A lower bound from overlapping impurity models for a square antiprism in the Hubbard model

The eight sites have one orbital each, and the 16 bonds are 1–2–…–8, 1–3, 1–7, 1–8, 2–4, 2–8, 3–5, 4–6, 5–7 and 6–8. The Hamiltonian is H = −Σ tᵢⱼhᵢⱼ + U Σ nᵢ↑nᵢ↓, where hᵢⱼ = Σσ (c†ᵢσ cⱼσ + h.c.) hops along a bond. The hopping tᵢⱼ is 0.3 on 1–3, 1–7, 2–4, 2–8, 3–5, 4–6, 5–7 and 6–8, and 1 on the other bonds, with U = 2.

We bound E₀, the lowest energy of this finite lattice model with six electrons, by writing H as small impurity models plus free electrons.

Bounds are rounded outwards (lower ones down, upper ones up). Gaps and their percentages come from the printed numbers.

The one-electron levels are −2.600, −1.414 (twice), 0.600 (twice), 1.400 and 1.414 (twice), so six free electrons close a shell below a gap of 2.014. The best determinant found gives −8.606 and a Lanczos vector of spin 0 over 3136 determinants gives E₀ ≤ −8.983. The difference, 0.377, serves as the correlation energy.

Let P be the spin-summed density matrix of free electrons at a temperature τ. For τ = 0.3, the best of seven tried for single sites, the chemical potential is −0.42 and the occupations, each rounded from its full value, are over 1.99, 1.93 (×2), 0.06 (×2) and under 0.01 (×3). In P, site i is tied to just one other orbital, its bath fᵢ ∝ Σ Pᵢⱼcⱼ over j ≠ i. Since 2n↑n↓ = (n − 1)² + (n − 1), we take from H, for each site, the two-orbital piece (nᵢ − 1)² − vΣσ(c†ᵢσfᵢσ + h.c.) + a(nᵢ − 1) + b(Σσ f†ᵢσfᵢσ − 1), with fᵢ normalized. What remains has no interaction, and the lowest energies of all the parts add up to a lower bound, although the fᵢ overlap. A piece's lowest energy is taken over all electron numbers. Below, fᵢ is row i of 100P, rounded and without its smallest entries, for the first of the equivalent sites; v, a and b are tuned; and the slack is the piece's mean in the symmetry-averaged trial state less its bound.

sites | fᵢ ∝ | v | a | b | energy ≥ | slack
1, 2, 3, 4, 5, 6, 7, 8 | 59c₂ + 59c₈ + 23c₃ + 23c₇ − 22c₅ − 9c₄ − 9c₆ | 0.62 | 1.13 | 0.44 | −0.9241 | 0.024

The 8 pieces add up to at least −7.3928. H's one-body matrix less theirs has eigenvalues e = −2.8590, −1.6792 (twice), −1.6706 (twice), −1.0356 and −0.9830 (twice), and the remainder is Σ e(n − 1) over those orbitals, plus (U/2)(6 − 8) = −2. With 6 electrons Σ e(n − 1) is at least 0.125, so E₀ ≥ −2 + 0.125 − 7.3928 = −9.2678. The 8 pieces' slacks add up to 0.192, which is 67% of the 0.2848 between this and the upper bound. The pieces take so much hopping that the gap at the Fermi level shrinks from 2.014 to 0.0086 in the remainder.

With P unrounded, τ sets how far the baths reach. A piece can also be a bond with its baths (orthogonalized to it and each other), any one-body terms and tuned shares of U. Each bound is found and verified in about 0.05 s for sites and 0.3 s for bonds, and gaps are shares of the correlation energy.

τ | neighbours' share of Σ Pᵢⱼ², i ≠ j | E₀ ≥ from 8 sites | gap | E₀ ≥ from 16 bonds | gap
0.1 | 91% | −9.253 | 72% | −9.103 | 32%
0.2 | 91% | −9.249 | 71% | −9.101 | 31%
0.3 | 93% | −9.236 | 67% | −9.097 | 30%
0.5 | 96% | −9.242 | 69% | −9.096 | 30%
0.7 | 98% | −9.324 | 90% | −9.100 | 31%
1 | 99.5% | −9.478 | 131% | −9.115 | 35%
2 | >99.9% | −9.661 | 180% | −9.150 | 44%

At τ = 0.5, the 32 connected triples with their baths (up to six orbitals, 19 s) give E₀ ≥ −9.009, a gap of 6.9%. Without baths, the bounds and gaps are −10.858 (497%) for sites, −10.272 (342%) for bonds, −9.496 (136%) for triples and −9.348 (97%) for connected sets of four. At best, −9.009 ≤ E₀ ≤ −8.983. At other U, the best of those temperatures give:

U | best determinant | E₀ ≤ | τ | E₀ ≥ from sites | gap | τ | E₀ ≥ from bonds | gap
0.5 | −10.2943 | −10.3190 | 0.2 | −10.3373 | 74% | 0.2 | −10.3276 | 35%
1 | −9.731 | −9.829 | 0.3 | −9.899 | 71% | 0.3 | −9.862 | 34%
4 | −6.387 | −7.745 | 0.5 | −8.464 | 53% | 1 | −8.044 | 22%
8 | −4.309 | −6.414 | 1 | −7.843 | 68% | 1 | −7.002 | 28%